A particle in an undecomino

· A · · ·
· B · · ·
· C D E F
G H I J ·
· K · · ·

A to K are unit squares. Bound the lowest eigenvalue λ of the continuum −∇² in the lettered region, with ψ = 0 on its walls. How is the kinetic energy shared between the directions?

Bounds, including the ranges in percent, are rounded outwards (lower ones down, upper ones up). Gaps and those ranges come from the printed bounds.

Enlarging the region lowers λ, so the enclosing 5×5 box gives λ ≥ π²(1/25 + 1/25) ≥ 0.7895. Rounding it into a disc of the same area 11 also lowers it (Faber–Krahn), so λ ≥ 2.4048²π/11 ≥ 1.651. Along a wall-to-wall chord of length ℓ, the kinetic energy is at least π²/ℓ² per unit probability. Summed over the axis-parallel chords through a point, 1/ℓ² is 1/25 + 1/16 = 41/400 in C and H; 1/16 + 1/4 = 5/16 in D, E, I and J; 1/25 + 1 = 26/25 in A, B and K; 1/16 + 1 = 17/16 in F and G. So λ ≥ 41π²/400 ≥ 1.011.

The inscribed 3×2 rectangle CDEHIJ gives λ ≤ 13π²/36 ≤ 3.565. A better trial state mixes the normalized ground states of four rectangles, each extended by zero: u₁ on CDEHIJ (3×2, level 3.565), u₂ on ABCHK (1×5, level 10.27), u₃ on CDEF (4×1, level 10.49) and u₄ on GHIJ (4×1, level 10.49). Where they overlap, (∫uᵢuⱼ, ∫∇uᵢ·∇uⱼ) is (0.264, 0.394) for u₁u₂; (0.534, 1.65) for u₁u₃ and u₁u₄; (0.135, 0.138) for u₂u₃; (0.264, 0.268) for u₂u₄. These are rounded to the safe side, and ψ = 20u₁ + 2u₂ + u₃ + u₄ has ∫ψ² ≥ 471.436 and ∫|∇ψ|² ≤ 1653.204, so λ ≤ 3.507.

Hersch's method gives each shared edge its own number p, and adds p∫ψ² over that edge to the energy on one side and −p∫ψ² on the other, which changes nothing in total. Each square then separates into intervals with these Robin coefficients at their ends (∞ at walls), and λ is at least the lowest square's level. The table gives each interval's two coefficients and its ground state, with rounded constants and coordinates measured within the square, and adds up the exact levels, each rounded down.

square | x ends: ground state | y ends: ground state | level ≥
A | (∞, ∞): sin(πx) | (−2.63, ∞): sinh(2.60(1−y)) | 9.86 − 6.77 = 3.09
B | (∞, ∞): sin(πx) | (−2.6, 2.63): sinh(2.60(1−y) + 2.6) | 9.86 − 6.76 = 3.10
C | (∞, −0.1): sin(1.50x) | (−0.32, 2.6): sin(0.896(1−y) + 0.33) | 2.26 + 0.80 = 3.06
D | (0.1, 0.64): cos(0.799x − 0.12) | (−0.02, ∞): sin(1.56(1−y)) | 0.63 + 2.42 = 3.05
E | (−0.64, 2.63): sin(0.428(1−x) + 0.16) | (0.22, ∞): sin(1.70(1−y)) | 0.18 + 2.88 = 3.06
F | (−2.63, ∞): sinh(2.60(1−x)) | (∞, ∞): sin(πy) | −6.77 + 9.86 = 3.09
G | (∞, −2.63): sinh(2.60x) | (∞, ∞): sin(πy) | −6.77 + 9.86 = 3.09
H | (2.63, −0.04): sin(1.13x + 0.41) | (2.63, 0.32): sin(1.34y + 0.47) | 1.27 + 1.78 = 3.05
I | (0.04, 0.62): cos(0.747x − 0.054) | (∞, 0.02): sin(1.58y) | 0.55 + 2.50 = 3.05
J | (−0.62, ∞): sin(1.03(1−x)) | (∞, −0.22): sin(1.42y) | 1.05 + 2.00 = 3.05
K | (∞, ∞): sin(πx) | (∞, −2.63): sinh(2.60y) | 9.86 − 6.77 = 3.09

Hence λ ≥ 3.05, set by D, H, I and J. Subdividing tightens this. Each row below uses the optimal p on its grid for the lower bound, and Rayleigh–Ritz with piecewise biquadratic functions for the upper one. Graded parts grow as 1:3:5:… from both ends.

parts per side | numbers p | functions | lower | upper | gap/upper | time
1 | 12 | 25 | 3.06 | 3.31 | 7.6% | 8 ms
2 equal | 68 | 137 | 3.12 | 3.27 | 4.6% | 20 ms
4 equal | 312 | 625 | 3.183 | 3.250 | 2.1% | 40 ms
8 equal | 1328 | 2657 | 3.215 | 3.245 | 0.92% | 0.1 s
8 graded | 1328 | 2657 | 3.228 | 3.243 | 0.46% | 0.1 s
16 graded | 5472 | 10945 | 3.2376 | 3.2417 | 0.13% | 0.6 s

The certificate's 3.05 closes 88% of the gap between Faber–Krahn's 1.651 and the upper bound 3.2417.

Let T be the ground state's kinetic energy along the x axis. Multiplying that term by t is the same as dividing lengths along the axis by √t, and the new level is at most 3.2417 + (t − 1)T.

t | lower | upper | hence
0.25 | 1.9942 | 2.0021 | T ≤ 1.67
0.64 | 2.8276 | 2.8347 | T ≤ 1.16
0.81 | 3.0316 | 3.0384 | T ≤ 1.11
1.21 | 3.4441 | 3.4512 | T ≥ 0.963
1.44 | 3.6617 | 3.6693 | T ≥ 0.954
4 | 5.787 | 5.803 | T ≥ 0.848

With 3.2376 ≤ λ ≤ 3.2417, T is 29% to 35% of λ along x (the best trial state has 31.7%).